Sturmian bounds for BeHeH₄⁹⁺ as a piece of the body-centred cubic lattice

Nuclei 1–6, of charges 1, 4, 1, 2, 1, 1, are fixed at (0,0,1), (1,1,0), (1,3,0), (1,3,2), (2,2,1) and (3,3,2), in units of 0.5/√3. An electron in ℝ³, at distances r₁, …, r₆ from them, has H = −½Δ − 1/r₁ − 4/r₂ − 1/r₃ − 2/r₄ − 1/r₅ − 1/r₆ in atomic units. We enclose its ground energy E.

Bounds are rounded outwards (lower ones down, upper ones up), and the ratios Mv/v up for E's lower bound and down for its upper one. Gaps and percentages of −E come from the printed bounds.

The point group is C₁, and no two sites are equivalent. The table gives the distances Rᵢⱼ, the potential of the other charges Zⱼ, and ⟨H⟩ (rounded up) in each nucleus's own 1s orbital. Distances, overlaps and matrices are shown rounded, but used unrounded.
site | to 1 | to 2 | to 3 | to 4 | to 5 | to 6 | Σ Zⱼ/Rᵢⱼ | 1s energy
1 | 0 | 0.5 | 0.957 | 0.957 | 0.816 | 1.26 | 13.2 | −7.75
2 | 0.5 | 0 | 0.577 | 0.816 | 0.5 | 1 | 9.18 | −16.8
3 | 0.957 | 0.577 | 0 | 0.577 | 0.5 | 0.816 | 14.7 | −8.15
4 | 0.957 | 0.816 | 0.577 | 0 | 0.5 | 0.577 | 11.4 | −11.5
5 | 0.816 | 0.5 | 0.5 | 0.5 | 0 | 0.5 | 17.2 | −8.46
6 | 1.26 | 1 | 0.816 | 0.577 | 0.5 | 0 | 11.5 | −7.49
Site 2 gives E ≤ −16.8, and merging all 10 units of charge gives E ≥ −50.

In the inner product of −½Δ + k²/2, k/rᵢ = Σₙ Pᵢₙ/n, where Pᵢₙ projects on the n² Sturmians of shell n about site i (hydrogen orbitals, all with exponent k). So H ≥ −k²/2 exactly when K = Σ ZᵢPᵢₙ/n is at most k (Birman–Schwinger). Past shell N, replacing 1/n by 1/(N+1) raises K and gives a lower bound on E, while replacing it by 0 gives an upper bound. As Σₙ Pᵢₙ = 1, either leaves a finite matrix.

For N = 1, K ≤ 5 + ½Σ ZᵢPᵢ₁, and that sum's nonzero eigenvalues are those of Mᵢⱼ = S(Rᵢⱼ)Zⱼ, with the overlap S(R) = (1+kR)e^(−kR). For a positive v, the top one lies between the least and greatest (Mv)ᵢ/vᵢ (Collatz–Wielandt). At k = 7.1, S(0.5) = 0.131, S(0.577) = 0.085, S(0.816) = 0.021, S(0.957) = 0.0087, S(1) = 0.0067 and S(1.26) = 0.0013. Here are M and a v:
M | 1 | 2 | 3 | 4 | 5 | 6 | v | Mv/v
1 | 1 | 0.523 | 0.009 | 0.017 | 0.021 | 0.001 | 1 | 2.094
2 | 0.131 | 4 | 0.085 | 0.041 | 0.131 | 0.007 | 2 | 4.197
3 | 0.009 | 0.338 | 1 | 0.169 | 0.131 | 0.021 | 1 | 2.006
4 | 0.009 | 0.083 | 0.085 | 2 | 0.131 | 0.085 | 1 | 2.474
5 | 0.021 | 0.523 | 0.131 | 0.261 | 1 | 0.131 | 1 | 2.590
6 | 0.001 | 0.027 | 0.021 | 0.169 | 0.131 | 1 | 1 | 1.376
So K ≤ 5 + 4.197/2 ≤ 7.1, and E ≥ −25.205.
For the upper bound, K ≥ Σ ZᵢPᵢ₁. At k = 4.5, S(0.5) = 0.343, S(0.577) = 0.268, S(0.816) = 0.119, S(0.957) = 0.071, S(1) = 0.061 and S(1.26) = 0.023. Here are M and a v:
M | 1 | 2 | 3 | 4 | 5 | 6 | v | Mv/v
1 | 1 | 1.370 | 0.071 | 0.143 | 0.119 | 0.023 | 9 | 4.687
2 | 0.343 | 4 | 0.268 | 0.237 | 0.343 | 0.061 | 22 | 4.507
3 | 0.071 | 1.071 | 1 | 0.536 | 0.343 | 0.119 | 9 | 4.577
4 | 0.071 | 0.474 | 0.268 | 2 | 0.343 | 0.268 | 7 | 4.618
5 | 0.119 | 1.370 | 0.343 | 0.685 | 1 | 0.343 | 11 | 4.678
6 | 0.023 | 0.244 | 0.119 | 0.536 | 0.343 | 1 | 4 | 4.542
So K reaches 4.507 ≥ 4.5, and E ≤ −10.125.

More shells, with k tuned, give these bounds in interval arithmetic.
N | functions | tail 10/(N+1) | lower | upper | gap/(−E) | time
1 | 6 | 5 | −24.8 | −10.2 | 84% | 30 ms
2 | 30 | 10/3 | −19.5 | −13.8 | 33% | 20 ms
3 | 84 | 5/2 | −18.2 | −16.1 | 12% | 30 ms
4 | 180 | 2 | −17.79 | −16.90 | 5.1% | 50 ms
6 | 546 | 10/7 | −17.58 | −17.27 | 1.8% | 0.2 s
8 | 1224 | 10/9 | −17.53 | −17.37 | 0.92% | 1.2 s
9 | 1710 | 1 | −17.51 | −17.40 | 0.63% | 2.5 s
From N = 6 to 9 the gap falls like N^−2.6. The upper bound passes site 2's −16.8 by N = 4. An uncertified Ritz calculation in 321 Gaussians gives −17.47.

A cut only misprices the weight beyond it. Here, uncertified, are the N = 9 trial state's weights ⟨Pᵢₙ⟩ in percent, the Gaussians' ⟨1/rᵢ⟩ = −∂E/∂Zᵢ, and the same derivative of the N = 2 lower bound.
site | n=1 | 2 | 3 | 4 | 5 | 6 | n>6 | ⟨1/rᵢ⟩ | at N=2
1 | 9.1 | 35.4 | 37.3 | 9.8 | 3.2 | 1.4 | 3.8 | 1.84 | 2.25
2 | 78.6 | 17.5 | 3.2 | 0.5 | 0.1 | <0.1 | 0.1 | 3.86 | 5.25
3 | 11.7 | 37.0 | 32.7 | 8.1 | 4.0 | 1.8 | 4.7 | 1.91 | 2.17
4 | 5.9 | 19.5 | 32.4 | 21.6 | 7.2 | 4.3 | 9.1 | 1.49 | 1.94
5 | 21.7 | 42.4 | 23.2 | 5.0 | 2.8 | 1.4 | 3.5 | 2.27 | 2.41
6 | 1.3 | 9.1 | 24.8 | 28.8 | 15.0 | 6.4 | 14.6 | 1.15 | 1.83
So ⟨−½Δ⟩ ≈ −17.47 + 1.84 + 4×3.86 + 1.91 + 2×1.49 + 2.27 + 1.15 ≈ 8.1. Cutting only some sites from 6 shells to 2 drops the lower bound from −17.58 to −18.18 for {4} (3.4% of −E), −18.00 for {6} (2.4%), −17.72 for {3} (0.80%), −17.70 for {1} (0.69%), −17.68 for {5} (0.57%) and −17.60 for {2} (0.11%).

Taking one nucleus away, with the others fixed, releases its repulsion less the rise in E:
removed | N | new E | repulsion lost | net energy released
1 | 8 | [−15.75, −15.61] | [13.15, 13.16] | [11.25, 11.51]
2 | 8 | [−8.209, −8.195] | [36.72, 36.73] | [27.40, 27.54]
3 | 8 | [−15.68, −15.53] | [14.66, 14.67] | [12.68, 12.95]
4 | 8 | [−14.74, −14.62] | [22.81, 22.82] | [19.92, 20.16]
5 | 8 | [−15.37, −15.21] | [17.22, 17.23] | [14.92, 15.20]
6 | 8 | [−16.39, −16.26] | [11.48, 11.49] | [10.23, 10.48]
Losing nucleus 2 provably releases most among these.